The one-dimensional soft-Coulomb model of H₅⁺

Four electrons on a continuous line repel by w(r) = 1/√(r² + 1), in atomic units. Fixed nuclei of charges 1, 1, 1, 1 and 1 at x = −4, −2, 0, 2 and 4 attract each with v(x) = −1/√((x + 4)² + 1) − 1/√((x + 2)² + 1) − 1/√(x² + 1) − 1/√((x − 2)² + 1) − 1/√((x − 4)² + 1). E is the lowest singlet, and E′ the lowest triplet. Nuclear repulsion is not included.

Bounds, including those on v and orbital energies, are rounded outwards (lower ones down, upper ones up). Gaps come from the printed numbers.

Cutting the line at ±12 with Neumann conditions can only lower E, and v ≥ −0.441 outside. With one, two, three or four electrons out there, their repulsion dropped and the rest bounded as below, the energy is at least −5.236 − 0.441 = −5.677, −3.961 − 2 × 0.441 = −4.843, −2.217 − 3 × 0.441 = −3.540 or −4 × 0.441 = −1.764. So a lower bound for |x| < 12 holds on the whole line, up to −5.677.

At the nuclei, v(0) = −1/√17 − 1/√5 − 1 − 1/√5 − 1/√17 = −2.379, v(2) = −1/√37 − 1/√17 − 1/√5 − 1 − 1/√5 = −2.301 and v(4) = −1/√65 − 1/√37 − 1/√17 − 1/√5 − 1 = −1.978. Inside the cuts, orbitals 1 to 6 have energies of at least −2.217, −1.999, −1.755, −1.486, −1.215, −0.922. Dropping w gives E ≥ −2 × 2.217 − 2 × 1.999 = −8.432.

A preliminary trial state gives E ≤ −6.1. Bazley's inequality w ≥ P[P(w + c)⁻¹P]⁻¹P − c holds for any projection P and shift c > 0. If P keeps the orbital products with energy under the cutoff −6.1 + 6c, all others stay at or above −6.1, and a finite matrix gives the bound. Projected singly, the pairs in the orbitals (1,1,2,2), even or odd under exchange, would trade means for harmonic means:
pair | number | ⟨w⟩ | 1/⟨1/(w + 0.02)⟩ − 0.02
(1,1) even | 1 | 0.594 | 0.482
(1,2) odd | 3 | 0.470 − 0.140 ≈ 0.330 | 0.285
(1,2) even | 1 | 0.470 + 0.140 ≈ 0.610 | 0.502
(2,2) even | 1 | 0.472 | 0.322
First order is about −8.432 + 0.594 + 3 × 0.330 + 0.610 + 0.472 ≈ −5.766. The cutoff −5.98 keeps 150 singlets and gives −6.120. The best trial state's main configurations in the first eight orbitals have these uncertified weights.
orbitals | energy | in that matrix's lowest state | in the best trial state
(1,1,2,2) | −2 × 2.217 − 2 × 1.999 = −8.432 | 0.5371 | 0.5298
(1,1,2,4) | −2 × 2.217 − 1.999 − 1.486 = −7.919 | 0.1817 | 0.1829
(1,2,2,3) | −2.217 − 2 × 1.999 − 1.755 = −7.970 | 0.1651 | 0.1635
(1,1,3,3) | −2 × 2.217 − 2 × 1.755 = −7.944 | 0.0380 | 0.0391
(1,2,2,5) | −2.217 − 2 × 1.999 − 1.215 = −7.430 | 0.0147 | 0.0149
(1,2,3,4) | −2.217 − 1.999 − 1.755 − 1.486 = −7.457 | 0.0147 | 0.0147
(1,1,2,6) | −2 × 2.217 − 1.999 − 0.922 = −7.355 | 0.0115 | 0.0120
all others | – | 0.0372 | 0.0431

Rayleigh–Ritz with walls at ±12 gives upper bounds, and gaps are relative to w's effect, 2.32.
c | cutoff | Neumann states | lower | upper | gap | time
0.02 | −5.98 | 150 | −6.120 | −6.107 | 0.56% | 0.14 s
0.15 | −5.2 | 411 | −6.1134 | −6.1094 | 0.17% | 0.29 s
0.3 | −4.3 | 1003 | −6.1117 | −6.1099 | 0.078% | 1.4 s
So −6.1117 ≤ E ≤ −6.1099. Removing electrons in turn (the least spin is lowest, by Lieb–Mattis) leaves H₅²⁺ in [−5.23442, −5.23413], costing 0.87548 to 0.87757, then H₅³⁺ in [−3.96058, −3.96057], costing 1.27355 to 1.27385, then H₅⁴⁺ in [−2.21672, −2.21670], costing 1.74385 to 1.74388.

The same method encloses the other state.
state | bound without w (inside the cuts) | main orbitals and weight | lower | upper | minus E
lowest triplet | −8.188 | (1,1,2,3), 61% | −6.0076 | −6.0057 | [0.1023, 0.1060]

Moving the five nuclei gives:
spacings | nuclear repulsion | that plus E | E′ − E
1, 1, 1, 1 | 4w(1) + 3w(2) + 2w(3) + w(4) = 5.0451 | [−2.8414, −2.8373] | [0.3015, 0.3100]
1.5, 1.5, 1.5, 1.5 | 4w(1.5) + 3w(3) + 2w(4.5) + w(6) = 3.7657 | [−3.1219, −3.1193] | [0.1822, 0.1896]
2, 2, 2, 2 | 4w(2) + 3w(4) + 2w(6) + w(8) = 2.96929 | [−3.1425, −3.1406] | [0.1023, 0.1060]
2.5, 2.5, 2.5, 2.5 | 4w(2.5) + 3w(5) + 2w(7.5) + w(10) = 2.4377 | [−3.0813, −3.0787] | [0.0530, 0.0597]
3.5, 3.5, 3.5, 3.5 | 4w(3.5) + 3w(7) + 2w(10.5) + w(14) = 1.7840 | [−2.9214, −2.9193] | [0.0137, 0.0185]
So along this path the total has a local minimum between (1.5, 1.5, 1.5, 1.5) and (2.5, 2.5, 2.5, 2.5).